The ³Q terms of h¹⁸ with Coulomb repulsion on a sphere: a test of Hund's first rule by pair counting

18 electrons occupy the 22 states of one l = 5 shell, without spin–orbit coupling. With n_λ the number of pairs of orbital angular momentum λ,
H = 100 n₀ + 24 n₁ + 26 n₂ + n₃ + 4 n₄ − 11 n₅ − 5 n₆ − 16 n₇ − 5 n₈ − 14 n₉ + 21 n₁₀,
scaled and rounded from Coulomb repulsion on a sphere's surface, less its monopole part. Bound E, the lowest of the four ³Q terms, and compare it with the term that Hund's rules pick.

Bounds are rounded outwards (lower ones down, upper ones up), the certificate's collected terms down, and the distance to Hund's term up. Gaps and percentages come from the printed numbers.

Hund's term ⁵T occurs once and contains the determinant with m = 5, …, −5 up and m = 5, 4, 3, 2, 1, 0, −1 down. That has n₀ = 7/11, n₁ = 63/11, n₂ = 35/11, n₃ = 147/11, n₄ = 63/11, n₅ = 280/13, n₆ = 91/11, n₇ ≈ 30.33, n₈ = 119/11, n₉ ≈ 40.04 and n₁₀ = 147/11, so, from the unrounded numbers, E(⁵T) ≈ −777.51.

Minimizing ⟨H⟩ over mean n_λ ≥ 0, under conditions that every state obeys, bounds E from below. Of the 153 pairs, spin 1 makes Y = n₁ + n₃ + n₅ + n₇ + n₉ = S(S + 1)/2 + 3·18·16/8 = 109 triplets. L = 12 fixes X = 2 n₁ + 6 n₂ + 12 n₃ + 20 n₄ + 30 n₅ + 42 n₆ + 56 n₇ + 72 n₈ + 90 n₉ + 110 n₁₀ at 156 + 18·16·30 = 8796. So E ≥ −1964.0, at n₆ = 238/15, n₇ = 109 and n₈ = 422/15. The squares of the charge and spin multipoles of rank k ≤ 10 can't be negative: G_k = 18 + 2 Σ R_k n_λ ≥ 0 and G′_k = 54 + 2 (Σ_(λ odd) − 3 Σ_(λ even)) R_k n_λ ≥ 0, with the 6j symbol R_k = 11(−1)^λ{5 5 λ; 5 5 k}. The four holes form pairs too. In a channel of w = 2λ + 1 (singlet) or 3(2λ + 1) (triplet) states, reordering the operators counts h_λ = n_λ + w(1 − 2·18/22) ≥ 0 of them, so n₀ ≥ 7/11, n₁ ≥ 63/11, n₂ ≥ 35/11, n₃ ≥ 147/11, n₄ ≥ 63/11, n₅ ≥ 21, n₆ ≥ 91/11, n₇ ≥ 315/11, n₈ ≥ 119/11, n₉ ≥ 399/11 and n₁₀ ≥ 147/11. With v particles unpaired (the seniority), the quasi-spin Casimir gives n₀ = (18 − v)(6 − v)/44. Only v = 4 occurs here, so n₀ = 7/11.

Each step imposes the violated condition that raises the bound most. Only the closest runners-up are named, and bounds come from the unrounded minima.
1. G₂ = 18 + (390 n₀ + 351 n₁ + 277 n₂ + 176 n₃ + 60 n₄ − 55 n₅ − 149 n₆ − 198 n₇ − 174 n₈ − 45 n₉ + 225 n₁₀)/195 is −130 there. Imposing G₂ ≥ 0 gives E ≥ −1289.9, at n₄ ≈ 39.63, n₅ ≈ 33.17, n₆ ≈ 4.37 and n₉ ≈ 75.83. In its place, n₁₀ ≥ 147/11 would give −1604.1, n₃ ≥ 147/11 would give −1730.3 and n₁ ≥ 63/11 would give −1735.0.
2. G₄ = 18 + (234 n₀ + 156 n₁ + 36 n₂ − 69 n₃ − 107 n₄ − 60 n₅ + 36 n₆ + 96 n₇ + 36 n₈ − 108 n₉ + 36 n₁₀)/117 is −104 there. Imposing G₄ ≥ 0 gives E ≥ −921.1, at n₃ ≈ 34.72, n₆ ≈ 29.77, n₇ ≈ 32.98, n₉ ≈ 41.30 and n₁₀ ≈ 14.23. In its place, n₁₀ ≥ 147/11 would give −1077.0, G′₉ (which was −78) would give −1117.5 and n₁ ≥ 63/11 would give −1184.8.
3. G₆ = 18 + (13260 n₀ + 3978 n₁ − 5066 n₂ − 5032 n₃ + 2040 n₄ + 5015 n₅ − 1271 n₆ − 4878 n₇ + 4614 n₈ − 1665 n₉ + 225 n₁₀)/6630 is −48.2 there. Imposing G₆ ≥ 0 gives E ≥ −864.6, at n₁ ≈ 21.79, n₃ ≈ 3.68, n₅ ≈ 5.63, n₆ = 44, n₇ ≈ 9.39 and n₉ ≈ 68.51. In its place, n₅ ≥ 21 would give −865.7.
4. Imposing n₀ ≥ 7/11 gives E ≥ −827.4, at n₀ = 7/11, n₁ ≈ 20.83, n₃ ≈ 4.22, n₅ ≈ 5.59, n₆ = 477/11, n₇ ≈ 9.92 and n₉ ≈ 68.43. In its place, G₁₀ (which was −20) would give −834.1.
5. G₁₀ = 18 + (352716 n₀ − 293930 n₁ + 203490 n₂ − 116280 n₃ + 54264 n₄ − 20349 n₅ + 5985 n₆ − 1330 n₇ + 210 n₈ − 21 n₉ + n₁₀)/176358 is −17.5 there. Imposing G₁₀ ≥ 0 gives E ≥ −800.8, at n₀ = 7/11, n₁ ≈ 14.89, n₄ ≈ 19.87, n₅ ≈ 7.68, n₆ ≈ 16.79, n₇ ≈ 31.85, n₉ ≈ 54.58 and n₁₀ ≈ 6.70. In its place, n₁₀ ≥ 147/11 would give −806.8.
6. Imposing n₂ ≥ 35/11 gives E ≥ −797.2, at n₀ = 7/11, n₁ ≈ 15.41, n₂ = 35/11, n₄ ≈ 10.67, n₅ ≈ 10.36, n₆ ≈ 24.94, n₇ ≈ 24.09, n₉ ≈ 59.14 and n₁₀ ≈ 4.57. In its place, G′₃ (which was −92) would give −797.6.
7. Imposing n₁₀ ≥ 147/11 gives E ≥ −792.3, at n₀ = 7/11, n₁ ≈ 6.93, n₂ = 35/11, n₃ ≈ 9.82, n₅ ≈ 24.93, n₆ = 295/11, n₇ ≈ 22.29, n₉ ≈ 45.03 and n₁₀ = 147/11. In its place, G₅ (which was −47) would give −793.4.
8. Imposing n₄ ≥ 63/11 gives E ≥ −787.7, at n₀ = 7/11, n₁ ≈ 7.04, n₂ = 35/11, n₃ ≈ 7.43, n₄ = 63/11, n₅ ≈ 23.08, n₆ = 232/11, n₇ ≈ 27.06, n₉ ≈ 44.40 and n₁₀ = 147/11. In its place, n₇ ≥ 315/11 would give −788.3.
9. Imposing n₈ ≥ 119/11 gives E ≥ −786.1, at n₀ = 7/11, n₁ ≈ 4.32, n₂ = 35/11, n₃ ≈ 15.18, n₄ = 63/11, n₅ ≈ 20.97, n₆ = 113/11, n₇ ≈ 29.59, n₈ = 119/11, n₉ ≈ 38.95 and n₁₀ = 147/11. In its place, G₅ (which was −27) would give −786.3.
10. Imposing n₁ ≥ 63/11 gives E ≥ −772.9, at n₀ = 7/11, n₁ = 63/11, n₂ = 35/11, n₃ = 377/33, n₄ = 63/11, n₅ ≈ 24.94, n₆ = 113/11, n₇ ≈ 27.55, n₈ = 119/11, n₉ ≈ 39.36 and n₁₀ = 147/11. In its place, n₅ ≥ 21 would give −786.0.
11. Imposing n₃ ≥ 147/11 gives E ≥ −762.8, at n₀ = 7/11, n₁ = 63/11, n₂ = 35/11, n₃ = 147/11, n₄ = 63/11, n₅ ≈ 20.67, n₆ = 113/11, n₇ ≈ 30.63, n₈ = 119/11, n₉ ≈ 38.61 and n₁₀ = 147/11. In its place, G₅ (which was −2.8) would give −771.4.
12. Imposing n₅ ≥ 21 gives E ≥ −761.5, at n₀ = 7/11, n₁ = 63/11, n₂ = 35/11, n₃ = 147/11, n₄ = 63/11, n₅ = 21, n₆ ≈ 9.74, n₇ ≈ 30.52, n₈ ≈ 11.36, n₉ ≈ 38.39 and n₁₀ = 147/11.
Now all 31 hold. For a certificate, subtract the conditions with rounded multipliers, collect terms, and give all 153 pairs the lowest coefficient:
H ≥ H − 2.1507 G₂ − 99.441 h₀ − 26.632 h₂ − 21.25 h₁₀ − 6.8971 h₄ − 34.441 h₁ − 13.279 h₃ − 3.6618 h₅ + 10.588 (Y − 109) − 0.0091912 (X − 8796)
≥ −188.8547 − 3.7424 n₀ − 3.7427 n₁ − 3.7423 n₂ − 3.7425 n₃ − 3.7427 n₄ − 3.7430 n₅ − 3.7427 n₆ − 3.7430 n₇ − 3.7427 n₈ − 3.7429 n₉ − 3.7427 n₁₀
≥ −188.8547 − 153·3.7430 ≥ −761.6. The unrounded certificate, which isn't printed, proves the stronger −761.5.

The best ³Q vector in 16 determinants, with n_λ ≈ 0.64, 5.73, 3.18, 13.53, 5.85, 21.64, 8.91, 29.58, 12.04, 38.53, 13.38, gives E ≤ −753.6. Its excess of 8.0 over −761.6 comes from the certificate's terms (multiplier times value in the unrounded state), led by 3.6618·0.637 for h₅ (29%), 13.279·0.164 for h₃ (27%), 2.1507·0.970 for G₂ (26%), 6.8971·0.124 for h₄ (11%) and 21.25·0.0172 for h₁₀ (5%). The other 2% is rounding and smaller terms. The linear program (8 ms) leaves a gap of 33% of 24.0, that vector's distance to ⁵T. For O cubic in the fermion operators, O†O + OO† ≥ 0 has no three-body part. These T1 and T2 conditions (0.2 s) raise the bound to −759.0 (gap 23%).
So 18.5 ≤ E − E(⁵T) ≤ 24.0, with the lower bound from the run with T1 and T2, whose own certificate isn't printed. The ³Q terms obey Hund's first rule, as is proved from step 10 on.

Lower and upper bounds on the lowest term of each of these types, measured from ⁵T:
term | how many | linear program | + T1, T2 | at most
³L | 8 | 19.3 | 23.3 | 34.9
³M | 9 | 18.3 | 22.2 | 30.7
³N | 6 | 17.2 | 21.0 | 28.2
³O | 6 | 16.0 | 19.8 | 26.0
³Q | 4 | 16.0 | 18.5 | 24.0
³R | 4 | 16.2 | 17.3 | 21.7
³T | 2 | 16.5 | 17.5 | 43.3
³U | 2 | 19.4 | 28.0 | 34.8
³V | 1 | 31.5 | 41.3 | 51.0